# Ruling out fractional charges with products of consecutive integers: one N–F σ bond and three lone pairs of fluoramine

Fluoramine (FH₂N, SMILES NF). Its heavy atoms lie in the xy plane. Bond lengths in Å: N–F 1.40. We keep 8 electrons in 5 atom-centred combinations of RHF/cc-pVDZ orbitals, and freeze the other 10. They are 1 = sp(N→F), 2 = sp(F→N), 3 = pz(F), 4 = p(F), 5 = sp(N). Only h_pp and the Coulomb integrals (pp|qq) are kept, with the mean field of the other repulsion integrals included in h.

H = Σ h_pq E_pq + ½ Σ (pq|rs) (E_pq E_rs − δ_qr E_ps), where E_pq = a†_p↑ a_q↑ + a†_p↓ a_q↓. It is defined by these rounded integrals, in units of 5 millihartree, with h_pq = h_qp and (pq|rs) = (qp|rs) = (rs|pq). Any others are zero.
h11 = −808, h22 = −1155, h33 = −1047, h44 = −1050, h55 = −713
(11|11) = 168, (11|22) = 103, (11|33) = 83, (11|44) = 83, (11|55) = 131, (22|22) = 218, (22|33) = 173, (22|44) = 174, (22|55) = 75, (33|33) = 181, (33|44) = 163, (33|55) = 64, (44|44) = 182, (44|55) = 65, (55|55) = 154

Proved bounds with decimals are rounded down, and the gaps between bounds come from the printed numbers. Means, estimates and other approximate numbers below are rounded one at a time, so a list of them can miss its exact total in the last digit, and one that shows as zero may just be small. The bounds and gains that are used to compare choices come from unrounded coefficients, so a proof with rounded ones can differ from them. Choices that are combined are tuned again together, so their gains do not simply add.

With no hopping, H depends only on the occupations n_p, which are 0, 1 or 2 and add up to 8:
H = Σ h_pp n_p + ½ Σ (pp|pp) n_p (n_p − 1) + Σ_{p<q} (pp|qq) n_p n_q.
Its lowest value E belongs to the best way of assigning whole electrons to the atoms' orbitals. Finding that is hard in general, and a lower bound that is to stay tight as a real molecule's bonds are pulled apart has to solve a problem of this type. The aim is to prove which assignment is best without listing them all.

## Letting the occupations be any real numbers

Eliminate n5 with the total, and complete the square in each of the others. The weights are all positive, and the constant that is left gives E ≥ −4379.27. All the squares vanish when every orbital has the same potential, as in electronegativity equalization, which happens at
n ≈ (0.78, 1.91, 1.76, 1.65, 1.89).

## A good assignment

Rounding these so as to keep their total gives the occupations 12212, with the energy −4366. Now try moving one electron at a time.
From 12212, the best moves change the energy by 27 for 1 → 4, 9 for 2 → 4, 2 for 3 → 4 and 31 for 5 → 1. None of them lowers it, so E ≤ −4366.

## Using that they are integers

Any sum q of occupations, with signs, is an integer, so (q − k)(q − k − 1) ≥ 0 for every integer k. Products of any two of the n_p and 2 − n_p are nonnegative too. We may subtract positive multiples of these from H, so long as its quadratic part stays positive, and complete the squares again. A product can help only if it is negative where the bound is now reached. And if the proof is to be exact, the product must be zero for the best assignment.

So in each round we use the unrounded occupations to evaluate (q − k)(q − k − 1) for every short sum q, with the k that makes it lowest, and every product of two of the n_p and 2 − n_p. Each table below has up to ten of the negative ones, picked to favour those that are short, strongly negative, and zero for our assignment. Rounding their tuned multiples can make the quadratic part negative, so we try five choices of safety margin and number of decimals, and keep the first whose bound rounds up to the highest integer.

## Round 1

With sums of up to three occupations, there are 110 products to choose from.

| product | its value there | gain, if it alone is added (computed) |
| --- | --- | --- |
| (n3 − 1)(n3 − 2) | −0.18 | 0.9 |
| (n4 − 1)(n4 − 2) | −0.23 | 1.8 |
| n1 (n1 − 1) | −0.17 | 1.2 |
| (n1 + n3 − 2)(n1 + n3 − 3) | −0.25 | 2.0 |
| (n1 + n4 − 2)(n1 + n4 − 3) | −0.25 | 1.6 |
| (n2 + n3 − 3)(n2 + n3 − 4) | −0.22 | 1.5 |
| (n2 + n4 − 3)(n2 + n4 − 4) | −0.25 | 2.7 |
| (n3 + n4 − 3)(n3 + n4 − 4) | −0.24 | 3.3 |
| (n3 + n5 − 3)(n3 + n5 − 4) | −0.23 | 1.3 |
| (n4 + n5 − 3)(n4 + n5 − 4) | −0.25 | 2.2 |

Each of these is zero for 12212.

Tuning all the multiples together, and leaving out those that add little, subtract
4.6(n3 − 1)(n3 − 2) + 7.7(n4 − 1)(n4 − 2) + 10.5 n1 (n1 − 1) + 5.3(n2 + n4 − 3)(n2 + n4 − 4) + 15(n3 + n4 − 3)(n3 + n4 − 4)
Completing the squares exactly then gives E ≥ −4370.60.

## Round 2

With the best multiples the quadratic part becomes flat in some directions, so the bound is now reached on a whole line or plane, and what matters is a product's mean over a distribution there. The distribution that the products so far can't rule out has means and variances of about
(1.00, 1.72, 1.60, 2.00, 1.69) and (0.00, 0.20, 0.24, 0.00, 0.01).

| product | its mean there | gain, if it alone is added (computed) |
| --- | --- | --- |
| (n5 − 1)(n5 − 2) | −0.20 | 1.6 |
| (n1 + n5 − 2)(n1 + n5 − 3) | −0.21 | 4.6 |
| (n1 − n5 + 1)(n1 − n5) | −0.19 | 0.3 |
| (n2 + n3 − 3)(n2 + n3 − 4) | −0.21 | 0.2 |
| (n4 + n5 − 3)(n4 + n5 − 4) | −0.20 | 0.2 |
| (n1 + n2 + n3 − 4)(n1 + n2 + n3 − 5) | −0.20 | 0.2 |
| (n1 + n4 + n5 − 4)(n1 + n4 + n5 − 5) | −0.21 | 0.2 |
| (n1 − n2 − n3 + 3)(n1 − n2 − n3 + 2) | −0.22 | 0.2 |
| (n2 + n3 + n4 − 5)(n2 + n3 + n4 − 6) | −0.21 | 4.6 |
| (n2 + n3 − n5 − 1)(n2 + n3 − n5 − 2) | −0.21 | 0.1 |

Each of these is zero for 12212.

Tuning all the multiples together, and leaving out those that add little, subtract in all
10(n2 + n4 − 3)(n2 + n4 − 4) + 10(n3 + n4 − 3)(n3 + n4 − 4) + 4(n5 − 1)(n5 − 2) + 45(n2 + n3 + n4 − 5)(n2 + n3 + n4 − 6) + 6(n2 + n3 − n5 − 1)(n2 + n3 − n5 − 2)
Completing the squares exactly then gives E ≥ −4366.04.

## Result

Every assignment has an integer energy, so the bound can be rounded up. That proves that E = −4366 exactly for this Hamiltonian, and that no assignment is better than 12212. Letting the occupations be any real numbers made the first bound too low by about 66 millihartree.

# The same method for H₇⁻ on a triangular lattice with spacing 0.95 Å

H₇⁻, on the sites (0,0), (0,1), (0,2), (1,0), (1,2), (2,0), (2,1) of a triangular lattice (axes at 60°) with spacing 0.95 Å. We keep all 8 electrons, in 7 atom-centred combinations of RHF/STO-6G orbitals. They are 1 = s(H1), 2 = s(H2), 3 = s(H3), 4 = s(H4), 5 = s(H5), 6 = s(H6), 7 = s(H7). Only h_pp and the Coulomb integrals (pp|qq) are kept, with the mean field of the other repulsion integrals included in h.

H = Σ h_pq E_pq + ½ Σ (pq|rs) (E_pq E_rs − δ_qr E_ps), where E_pq = a†_p↑ a_q↑ + a†_p↓ a_q↓. It is defined by these rounded integrals, in units of 5 millihartree, with h_pq = h_qp and (pq|rs) = (qp|rs) = (rs|pq). Any others are zero.
h11 = −449, h22 = −533, h33 = −488, h44 = −533, h55 = −476, h66 = −488, h77 = −476
(11|11) = 174, (11|22) = 94, (11|33) = 52, (11|44) = 94, (11|55) = 39, (11|66) = 52, (11|77) = 39, (22|22) = 190, (22|33) = 99, (22|44) = 96, (22|55) = 60, (22|66) = 59, (22|77) = 52, (33|33) = 182, (33|44) = 59, (33|55) = 96, (33|66) = 51, (33|77) = 59, (44|44) = 190, (44|55) = 52, (44|66) = 99, (44|77) = 60, (55|55) = 181, (55|66) = 59, (55|77) = 96, (66|66) = 182, (66|77) = 96, (77|77) = 181

With no hopping, H depends only on the occupations n_p, which are 0, 1 or 2 and add up to 8:
H = Σ h_pp n_p + ½ Σ (pp|pp) n_p (n_p − 1) + Σ_{p<q} (pp|qq) n_p n_q.
Its lowest value E belongs to the best way of assigning whole electrons to the atoms' orbitals.

## Letting the occupations be any real numbers

Eliminate n7 with the total, and complete the square in each of the others. The weights are all positive, and the constant that is left gives E ≥ −1923.02. All the squares vanish when every orbital has the same potential, as in electronegativity equalization, which happens at
n ≈ (1.36, 1.01, 1.16, 1.01, 1.16, 1.16, 1.16).

## A good assignment

Rounding these so as to keep their total gives the occupations 2111111, with the energy −1885. Now try moving one electron at a time.
From 2111111, the best moves change the energy by 15 for 1 → 3, 12 for 1 → 5, 15 for 1 → 6 and 12 for 1 → 7. None of them lowers it, so E ≤ −1885.

## Round 1

With sums of up to four occupations, there are 560 products to choose from.

| product | its value there | gain, if it alone is added (computed) |
| --- | --- | --- |
| (n1 − 1)(n1 − 2) | −0.23 | 7.7 |
| (n3 − 1)(n3 − 2) | −0.13 | 1.3 |
| (n5 − 1)(n5 − 2) | −0.13 | 1.4 |
| (n6 − 1)(n6 − 2) | −0.13 | 1.3 |
| (n7 − 1)(n7 − 2) | −0.13 | 1.4 |
| (n1 + n2 − 2)(n1 + n2 − 3) | −0.23 | 5.5 |
| (n1 + n3 − 2)(n1 + n3 − 3) | −0.25 | 7.2 |
| (n1 + n5 − 2)(n1 + n5 − 3) | −0.25 | 7.2 |
| (n1 + n6 − 2)(n1 + n6 − 3) | −0.25 | 7.2 |
| (n1 + n7 − 2)(n1 + n7 − 3) | −0.25 | 7.2 |

Each of these is zero for 2111111.

Tuning all the multiples together, and leaving out those that add little, subtract
36.9(n1 − 1)(n1 − 2) + 28.7(n3 − 1)(n3 − 2) + 29.5(n5 − 1)(n5 − 2) + 27.1(n6 − 1)(n6 − 2) + 32.1(n7 − 1)(n7 − 2) + 21.1(n1 + n2 − 2)(n1 + n2 − 3)
Completing the squares exactly then gives E ≥ −1896.96.

## Round 2

With the best multiples the quadratic part becomes flat in some directions, so the bound is now reached on a whole line or plane, and what matters is a product's mean over a distribution there. The distribution that the products so far can't rule out has means and variances of about
(1.04, 1.10, 1.15, 1.30, 1.18, 1.04, 1.20) and (0.04, 0.02, 0.12, 0.03, 0.15, 0.04, 0.16).

| product | its mean there | gain, if it alone is added (computed) |
| --- | --- | --- |
| (n4 − 1)(n4 − 2) | −0.18 | 1.6 |
| (n1 + n4 − 2)(n1 + n4 − 3) | −0.22 | 5.3 |
| (n2 + n4 − 2)(n2 + n4 − 3) | −0.24 | 3.2 |
| (n3 + n5 − 2)(n3 + n5 − 3) | −0.22 | 2.6 |
| (n4 + n5 − 2)(n4 + n5 − 3) | −0.21 | 1.5 |
| (n4 + n6 − 2)(n4 + n6 − 3) | −0.23 | 2.7 |
| (n5 + n7 − 2)(n5 + n7 − 3) | −0.23 | 4.0 |
| (n2 + n5 + n7 − 3)(n2 + n5 + n7 − 4) | −0.23 | 2.2 |
| (n2 + n6 + n7 − 3)(n2 + n6 + n7 − 4) | −0.22 | 2.7 |
| (n4 + n5 − n6 − 1)(n4 + n5 − n6 − 2) | −0.25 | 1.4 |

Each of these is zero for 2111111.

Tuning all the multiples together, and leaving out those that add little, subtract in all
37.2(n1 − 1)(n1 − 2) + 29(n3 − 1)(n3 − 2) + 26.7(n5 − 1)(n5 − 2) + 29.7(n6 − 1)(n6 − 2) + 28.6(n7 − 1)(n7 − 2) + 20.4(n1 + n2 − 2)(n1 + n2 − 3) + 15.1(n1 + n4 − 2)(n1 + n4 − 3) + 7.8(n2 + n4 − 2)(n2 + n4 − 3) + 10(n3 + n5 − 2)(n3 + n5 − 3) + 16.8(n5 + n7 − 2)(n5 + n7 − 3) + 7.3(n2 + n6 + n7 − 3)(n2 + n6 + n7 − 4)
Completing the squares exactly then gives E ≥ −1885.09.

## Result

Every assignment has an integer energy, so the bound can be rounded up. That proves that E = −1885 exactly for this Hamiltonian, and that no assignment is better than 2111111. Letting the occupations be any real numbers made the first bound too low by about 190 millihartree.

# The same method for H₇⁻ on a triangular lattice with spacing 1.40 Å

H₇⁻, on the sites (0,0), (0,1), (0,2), (1,0), (1,2), (2,0), (2,1) of a triangular lattice (axes at 60°) with spacing 1.40 Å. We keep all 8 electrons, in 7 atom-centred combinations of RHF/STO-6G orbitals. They are 1 = s(H1), 2 = s(H2), 3 = s(H3), 4 = s(H4), 5 = s(H5), 6 = s(H6), 7 = s(H7). Only h_pp and the Coulomb integrals (pp|qq) are kept, with the mean field of the other repulsion integrals included in h.

H = Σ h_pq E_pq + ½ Σ (pq|rs) (E_pq E_rs − δ_qr E_ps), where E_pq = a†_p↑ a_q↑ + a†_p↓ a_q↓. It is defined by these rounded integrals, in units of 5 millihartree, with h_pq = h_qp and (pq|rs) = (qp|rs) = (rs|pq). Any others are zero.
h11 = −365, h22 = −428, h33 = −395, h44 = −428, h55 = −385, h66 = −395, h77 = −385
(11|11) = 163, (11|22) = 71, (11|33) = 37, (11|44) = 71, (11|55) = 28, (11|66) = 37, (11|77) = 28, (22|22) = 169, (22|33) = 73, (22|44) = 72, (22|55) = 43, (22|66) = 43, (22|77) = 37, (33|33) = 165, (33|44) = 43, (33|55) = 72, (33|66) = 37, (33|77) = 43, (44|44) = 169, (44|55) = 37, (44|66) = 73, (44|77) = 43, (55|55) = 165, (55|66) = 43, (55|77) = 72, (66|66) = 165, (66|77) = 72, (77|77) = 165

With no hopping, H depends only on the occupations n_p, which are 0, 1 or 2 and add up to 8:
H = Σ h_pp n_p + ½ Σ (pp|pp) n_p (n_p − 1) + Σ_{p<q} (pp|qq) n_p n_q.
Its lowest value E belongs to the best way of assigning whole electrons to the atoms' orbitals.

## Letting the occupations be any real numbers

Eliminate n7 with the total, and complete the square in each of the others. The weights are all positive, and the constant that is left gives E ≥ −1680.64. All the squares vanish when every orbital has the same potential, as in electronegativity equalization, which happens at
n ≈ (1.25, 1.06, 1.16, 1.06, 1.15, 1.16, 1.15).

## A good assignment

Rounding these so as to keep their total gives the occupations 2111111, with the energy −1636. Now try moving one electron at a time.
From 2111111, the best moves change the energy by 5 for 1 → 3, 5 for 1 → 5, 5 for 1 → 6 and 5 for 1 → 7. None of them lowers it, so E ≤ −1636.

## Round 1

With sums of up to four occupations, there are 560 products to choose from.

| product | its value there | gain, if it alone is added (computed) |
| --- | --- | --- |
| (n1 − 1)(n1 − 2) | −0.19 | 4.2 |
| (n3 − 1)(n3 − 2) | −0.14 | 1.5 |
| (n5 − 1)(n5 − 2) | −0.13 | 1.4 |
| (n6 − 1)(n6 − 2) | −0.14 | 1.5 |
| (n7 − 1)(n7 − 2) | −0.13 | 1.4 |
| (n1 + n3 − 2)(n1 + n3 − 3) | −0.24 | 5.8 |
| (n1 + n5 − 2)(n1 + n5 − 3) | −0.24 | 5.6 |
| (n1 + n6 − 2)(n1 + n6 − 3) | −0.24 | 5.8 |
| (n1 + n7 − 2)(n1 + n7 − 3) | −0.24 | 5.6 |
| (n3 + n6 − 2)(n3 + n6 − 3) | −0.22 | 3.4 |

Each of these is zero for 2111111.

Tuning all the multiples together, and leaving out those that add little, subtract
42(n1 − 1)(n1 − 2) + 34(n3 − 1)(n3 − 2) + 39(n5 − 1)(n5 − 2) + 34(n6 − 1)(n6 − 2) + 39(n7 − 1)(n7 − 2)
Completing the squares exactly then gives E ≥ −1658.60.

## Round 2

With the best multiples the quadratic part becomes flat in some directions, so the bound is now reached on a whole line or plane, and what matters is a product's mean over a distribution there. The distribution that the products so far can't rule out has means and variances of about
(1.00, 1.30, 1.04, 1.30, 1.16, 1.04, 1.16) and (0.00, 0.00, 0.04, 0.00, 0.13, 0.04, 0.13).

| product | its mean there | gain, if it alone is added (computed) |
| --- | --- | --- |
| (n2 − 1)(n2 − 2) | −0.21 | 4.8 |
| (n4 − 1)(n4 − 2) | −0.21 | 4.8 |
| (n1 + n2 − 2)(n1 + n2 − 3) | −0.21 | 4.3 |
| (n1 + n4 − 2)(n1 + n4 − 3) | −0.21 | 4.3 |
| (n2 + n3 − 2)(n2 + n3 − 3) | −0.20 | 3.4 |
| (n2 + n4 − 2)(n2 + n4 − 3) | −0.24 | 5.5 |
| (n2 + n6 − 2)(n2 + n6 − 3) | −0.17 | 1.3 |
| (n3 + n4 − 2)(n3 + n4 − 3) | −0.17 | 1.3 |
| (n4 + n6 − 2)(n4 + n6 − 3) | −0.20 | 3.4 |
| (n5 + n7 − 2)(n5 + n7 − 3) | −0.22 | 2.7 |

Each of these is zero for 2111111.

Tuning all the multiples together, and leaving out those that add little, subtract in all
31(n1 − 1)(n1 − 2) + 32(n3 − 1)(n3 − 2) + 35(n5 − 1)(n5 − 2) + 33(n6 − 1)(n6 − 2) + 35(n7 − 1)(n7 − 2) + 18(n1 + n2 − 2)(n1 + n2 − 3) + 18(n1 + n4 − 2)(n1 + n4 − 3) + 11(n2 + n3 − 2)(n2 + n3 − 3) + 21(n2 + n4 − 2)(n2 + n4 − 3) + 11(n4 + n6 − 2)(n4 + n6 − 3) + 7(n5 + n7 − 2)(n5 + n7 − 3)
Completing the squares exactly then gives E ≥ −1641.82.

## Round 3

With the best multiples the quadratic part becomes flat in some directions, so the bound is now reached on a whole line or plane, and what matters is a product's mean over a distribution there. The distribution that the products so far can't rule out has means and variances of about
(1.22, 1.00, 1.28, 1.00, 1.11, 1.28, 1.11) and (0.17, 0.00, 0.20, 0.00, 0.10, 0.20, 0.10).

| product | its mean there | gain, if it alone is added (computed) |
| --- | --- | --- |
| (n1 + n3 − 2)(n1 + n3 − 3) | −0.22 | 0.9 |
| (n1 + n6 − 2)(n1 + n6 − 3) | −0.22 | 0.9 |
| (n3 + n5 − 2)(n3 + n5 − 3) | −0.19 | 1.1 |
| (n6 + n7 − 2)(n6 + n7 − 3) | −0.19 | 1.1 |
| (n1 + n2 + n3 − 3)(n1 + n2 + n3 − 4) | −0.22 | 0.8 |
| (n1 + n2 + n6 − 3)(n1 + n2 + n6 − 4) | −0.22 | 1.2 |
| (n1 + n3 + n4 − 3)(n1 + n3 + n4 − 4) | −0.22 | 1.2 |
| (n1 + n4 + n6 − 3)(n1 + n4 + n6 − 4) | −0.22 | 0.8 |
| (n3 + n5 + n7 − 3)(n3 + n5 + n7 − 4) | −0.22 | 1.2 |
| (n5 + n6 + n7 − 3)(n5 + n6 + n7 − 4) | −0.22 | 1.2 |

Each of these is zero for 2111111.

Tuning all the multiples together, and leaving out those that add little, subtract in all
31(n1 − 1)(n1 − 2) + 16(n3 − 1)(n3 − 2) + 17(n5 − 1)(n5 − 2) + 16(n6 − 1)(n6 − 2) + 16(n7 − 1)(n7 − 2) + 18(n1 + n2 − 2)(n1 + n2 − 3) + 17(n1 + n4 − 2)(n1 + n4 − 3) + 16(n2 + n3 − 2)(n2 + n3 − 3) + 19(n2 + n4 − 2)(n2 + n4 − 3) + 15(n4 + n6 − 2)(n4 + n6 − 3) + 24(n5 + n7 − 2)(n5 + n7 − 3) + 22(n3 + n5 − 2)(n3 + n5 − 3) + 23(n6 + n7 − 2)(n6 + n7 − 3)
Completing the squares exactly then gives E ≥ −1636.86.

## Result

Every assignment has an integer energy, so the bound can be rounded up. That proves that E = −1636 exactly for this Hamiltonian, and that no assignment is better than 2111111. Letting the occupations be any real numbers made the first bound too low by about 223 millihartree.

# The same method for H₇⁻ on a triangular lattice with spacing 2.10 Å

H₇⁻, on the sites (0,0), (0,1), (0,2), (1,0), (1,2), (2,0), (2,1) of a triangular lattice (axes at 60°) with spacing 2.10 Å. We keep all 8 electrons, in 7 atom-centred combinations of RHF/STO-6G orbitals. They are 1 = s(H1), 2 = s(H2), 3 = s(H3), 4 = s(H4), 5 = s(H5), 6 = s(H6), 7 = s(H7). Only h_pp and the Coulomb integrals (pp|qq) are kept, with the mean field of the other repulsion integrals included in h.

H = Σ h_pq E_pq + ½ Σ (pq|rs) (E_pq E_rs − δ_qr E_ps), where E_pq = a†_p↑ a_q↑ + a†_p↓ a_q↓. It is defined by these rounded integrals, in units of 5 millihartree, with h_pq = h_qp and (pq|rs) = (qp|rs) = (rs|pq). Any others are zero.
h11 = −283, h22 = −328, h33 = −304, h44 = −328, h55 = −298, h66 = −304, h77 = −298
(11|11) = 157, (11|22) = 50, (11|33) = 25, (11|44) = 50, (11|55) = 19, (11|66) = 25, (11|77) = 19, (22|22) = 157, (22|33) = 50, (22|44) = 50, (22|55) = 29, (22|66) = 29, (22|77) = 25, (33|33) = 157, (33|44) = 29, (33|55) = 50, (33|66) = 25, (33|77) = 29, (44|44) = 157, (44|55) = 25, (44|66) = 50, (44|77) = 29, (55|55) = 157, (55|66) = 29, (55|77) = 50, (66|66) = 157, (66|77) = 50, (77|77) = 157

With no hopping, H depends only on the occupations n_p, which are 0, 1 or 2 and add up to 8:
H = Σ h_pp n_p + ½ Σ (pp|pp) n_p (n_p − 1) + Σ_{p<q} (pp|qq) n_p n_q.
Its lowest value E belongs to the best way of assigning whole electrons to the atoms' orbitals.

## Letting the occupations be any real numbers

Eliminate n7 with the total, and complete the square in each of the others. The weights are all positive, and the constant that is left gives E ≥ −1397.01. All the squares vanish when every orbital has the same potential, as in electronegativity equalization, which happens at
n ≈ (1.17, 1.11, 1.15, 1.11, 1.15, 1.15, 1.15).

## A good assignment

Rounding these so as to keep their total gives the occupations 2111111, with the energy −1344. Now try moving one electron at a time.
From 2111111, the best moves change the energy by −1 for 1 → 3, −1 for 1 → 5, −1 for 1 → 6 and −1 for 1 → 7. Take 1 → 3.
From 1121111, the best moves change the energy by 1 for 3 → 1, 0 for 3 → 5, 0 for 3 → 6 and 0 for 3 → 7. None of them lowers it, so E ≤ −1345.

## Round 1

With sums of up to four occupations, there are 560 products to choose from.

| product | its value there | gain, if it alone is added (computed) |
| --- | --- | --- |
| (n1 − 1)(n1 − 2) | −0.14 | 2.2 |
| (n3 − 1)(n3 − 2) | −0.13 | 1.6 |
| (n5 − 1)(n5 − 2) | −0.13 | 1.6 |
| (n6 − 1)(n6 − 2) | −0.13 | 1.6 |
| (n7 − 1)(n7 − 2) | −0.13 | 1.6 |
| (n1 + n3 − 2)(n1 + n3 − 3) | −0.22 | 4.1 |
| (n1 + n5 − 2)(n1 + n5 − 3) | −0.22 | 4.1 |
| (n1 + n6 − 2)(n1 + n6 − 3) | −0.22 | 4.1 |
| (n1 + n7 − 2)(n1 + n7 − 3) | −0.22 | 4.1 |
| (n3 + n5 − 2)(n3 + n5 − 3) | −0.21 | 4.6 |

Each of these is zero for 1121111.

Tuning all the multiples together, and leaving out those that add little, subtract
40(n1 − 1)(n1 − 2) + 43(n3 − 1)(n3 − 2) + 48(n5 − 1)(n5 − 2) + 43(n6 − 1)(n6 − 2) + 48(n7 − 1)(n7 − 2)
Completing the squares exactly then gives E ≥ −1374.91.

## Round 2

With the best multiples the quadratic part becomes flat in some directions, so the bound is now reached on a whole line or plane, and what matters is a product's mean over a distribution there. The distribution that the products so far can't rule out has means and variances of about
(1.00, 1.35, 1.03, 1.35, 1.12, 1.03, 1.12) and (0.00, 0.00, 0.02, 0.00, 0.11, 0.02, 0.11).

| product | its mean there | gain, if it alone is added (computed) |
| --- | --- | --- |
| (n2 − 1)(n2 − 2) | −0.23 | 7.8 |
| (n4 − 1)(n4 − 2) | −0.23 | 7.8 |
| (n1 + n2 − 2)(n1 + n2 − 3) | −0.23 | 6.2 |
| (n1 + n4 − 2)(n1 + n4 − 3) | −0.23 | 6.2 |
| (n1 − n2 + 1)(n1 − n2) | −0.23 | 2.5 |
| (n2 + n3 − 2)(n2 + n3 − 3) | −0.22 | 4.0 |
| (n2 + n4 − 2)(n2 + n4 − 3) | −0.21 | 4.0 |
| (n2 + n6 − 2)(n2 + n6 − 3) | −0.20 | 2.3 |
| (n3 + n4 − 2)(n3 + n4 − 3) | −0.20 | 2.3 |
| (n4 + n6 − 2)(n4 + n6 − 3) | −0.22 | 4.0 |

Each of these is zero for 1121111.

Tuning all the multiples together, and leaving out those that add little, subtract in all
43(n1 − 1)(n1 − 2) + 46(n3 − 1)(n3 − 2) + 44(n5 − 1)(n5 − 2) + 46(n6 − 1)(n6 − 2) + 44(n7 − 1)(n7 − 2) + 28(n2 − 1)(n2 − 2) + 28(n4 − 1)(n4 − 2) + 13(n1 + n2 − 2)(n1 + n2 − 3) + 13(n1 + n4 − 2)(n1 + n4 − 3) + 8(n2 + n3 − 2)(n2 + n3 − 3) + 12(n2 + n4 − 2)(n2 + n4 − 3) + 8(n4 + n6 − 2)(n4 + n6 − 3)
Completing the squares exactly then gives E ≥ −1352.89.

## Round 3

With the best multiples the quadratic part becomes flat in some directions, so the bound is now reached on a whole line or plane, and what matters is a product's mean over a distribution there. The distribution that the products so far can't rule out has means and variances of about
(1.05, 1.00, 1.24, 1.00, 1.24, 1.24, 1.24) and (0.04, 0.00, 0.18, 0.00, 0.18, 0.18, 0.18).

| product | its mean there | gain, if it alone is added (computed) |
| --- | --- | --- |
| (n3 + n5 − 2)(n3 + n5 − 3) | −0.24 | 1.3 |
| (n5 + n7 − 2)(n5 + n7 − 3) | −0.24 | 1.1 |
| (n6 + n7 − 2)(n6 + n7 − 3) | −0.24 | 1.3 |
| (n1 + n3 + n5 − 3)(n1 + n3 + n5 − 4) | −0.24 | 1.1 |
| (n1 + n3 + n6 − 3)(n1 + n3 + n6 − 4) | −0.24 | 0.2 |
| (n1 + n6 + n7 − 3)(n1 + n6 + n7 − 4) | −0.24 | 1.1 |
| (n2 + n3 + n5 − 3)(n2 + n3 + n5 − 4) | −0.24 | 1.5 |
| (n2 + n6 + n7 − 3)(n2 + n6 + n7 − 4) | −0.24 | 1.1 |
| (n3 + n4 + n5 − 3)(n3 + n4 + n5 − 4) | −0.24 | 1.1 |
| (n4 + n6 + n7 − 3)(n4 + n6 + n7 − 4) | −0.24 | 1.5 |

Each of these is zero for 1121111.

Tuning all the multiples together, and leaving out those that add little, subtract in all
33.3(n1 − 1)(n1 − 2) + 35.6(n3 − 1)(n3 − 2) + 38.8(n5 − 1)(n5 − 2) + 35.7(n6 − 1)(n6 − 2) + 38.8(n7 − 1)(n7 − 2) + 21.2(n2 − 1)(n2 − 2) + 21.4(n4 − 1)(n4 − 2) + 16.2(n1 + n2 − 2)(n1 + n2 − 3) + 15.9(n1 + n4 − 2)(n1 + n4 − 3) + 13.6(n2 + n3 − 2)(n2 + n3 − 3) + 12.7(n2 + n4 − 2)(n2 + n4 − 3) + 13.4(n4 + n6 − 2)(n4 + n6 − 3) + 13(n3 + n5 − 2)(n3 + n5 − 3) + 12.3(n5 + n7 − 2)(n5 + n7 − 3) + 13(n6 + n7 − 2)(n6 + n7 − 3)
Completing the squares exactly then gives E ≥ −1346.99.

## Round 4

With the best multiples the quadratic part becomes flat in some directions, so the bound is now reached on a whole line or plane, and what matters is a product's mean over a distribution there. The distribution that the products so far can't rule out has means and variances of about
(1.14, 1.00, 1.27, 1.00, 1.15, 1.27, 1.15) and (0.12, 0.00, 0.20, 0.00, 0.13, 0.20, 0.13).

| product | its mean there | gain, if it alone is added (computed) |
| --- | --- | --- |
| (n1 + n3 − 2)(n1 + n3 − 3) | −0.21 | 0.6 |
| (n1 + n6 − 2)(n1 + n6 − 3) | −0.21 | 0.6 |
| (n3 + n7 − 2)(n3 + n7 − 3) | −0.21 | 0.5 |
| (n5 + n6 − 2)(n5 + n6 − 3) | −0.21 | 0.5 |
| (n1 + n2 + n3 − 3)(n1 + n2 + n3 − 4) | −0.21 | 0.6 |
| (n1 + n2 + n6 − 3)(n1 + n2 + n6 − 4) | −0.21 | 0.5 |
| (n1 + n3 + n4 − 3)(n1 + n3 + n4 − 4) | −0.21 | 0.5 |
| (n1 + n3 + n7 − 3)(n1 + n3 + n7 − 4) | −0.21 | 0.4 |
| (n1 + n4 + n6 − 3)(n1 + n4 + n6 − 4) | −0.21 | 0.6 |
| (n1 + n5 + n6 − 3)(n1 + n5 + n6 − 4) | −0.21 | 0.4 |

Each of these is zero for 1121111.

Tuning all the multiples together, and leaving out those that add little, subtract in all
33.7(n1 − 1)(n1 − 2) + 36.8(n3 − 1)(n3 − 2) + 38.5(n5 − 1)(n5 − 2) + 36.6(n6 − 1)(n6 − 2) + 39.8(n7 − 1)(n7 − 2) + 20(n2 − 1)(n2 − 2) + 21.7(n4 − 1)(n4 − 2) + 15.8(n1 + n2 − 2)(n1 + n2 − 3) + 15.9(n1 + n4 − 2)(n1 + n4 − 3) + 11.5(n2 + n3 − 2)(n2 + n3 − 3) + 13.1(n2 + n4 − 2)(n2 + n4 − 3) + 12.9(n4 + n6 − 2)(n4 + n6 − 3) + 11.3(n3 + n5 − 2)(n3 + n5 − 3) + 11.8(n5 + n7 − 2)(n5 + n7 − 3) + 12(n6 + n7 − 2)(n6 + n7 − 3) + 3.6(n1 + n3 − 2)(n1 + n3 − 3) + 2.8(n1 + n2 + n6 − 3)(n1 + n2 + n6 − 4) + 2.2(n1 + n5 + n6 − 3)(n1 + n5 + n6 − 4)
Completing the squares exactly then gives E ≥ −1345.88.

## Result

Every assignment has an integer energy, so the bound can be rounded up. That proves that E = −1345 exactly for this Hamiltonian, and that no assignment is better than 1121111. Letting the occupations be any real numbers made the first bound too low by about 260 millihartree.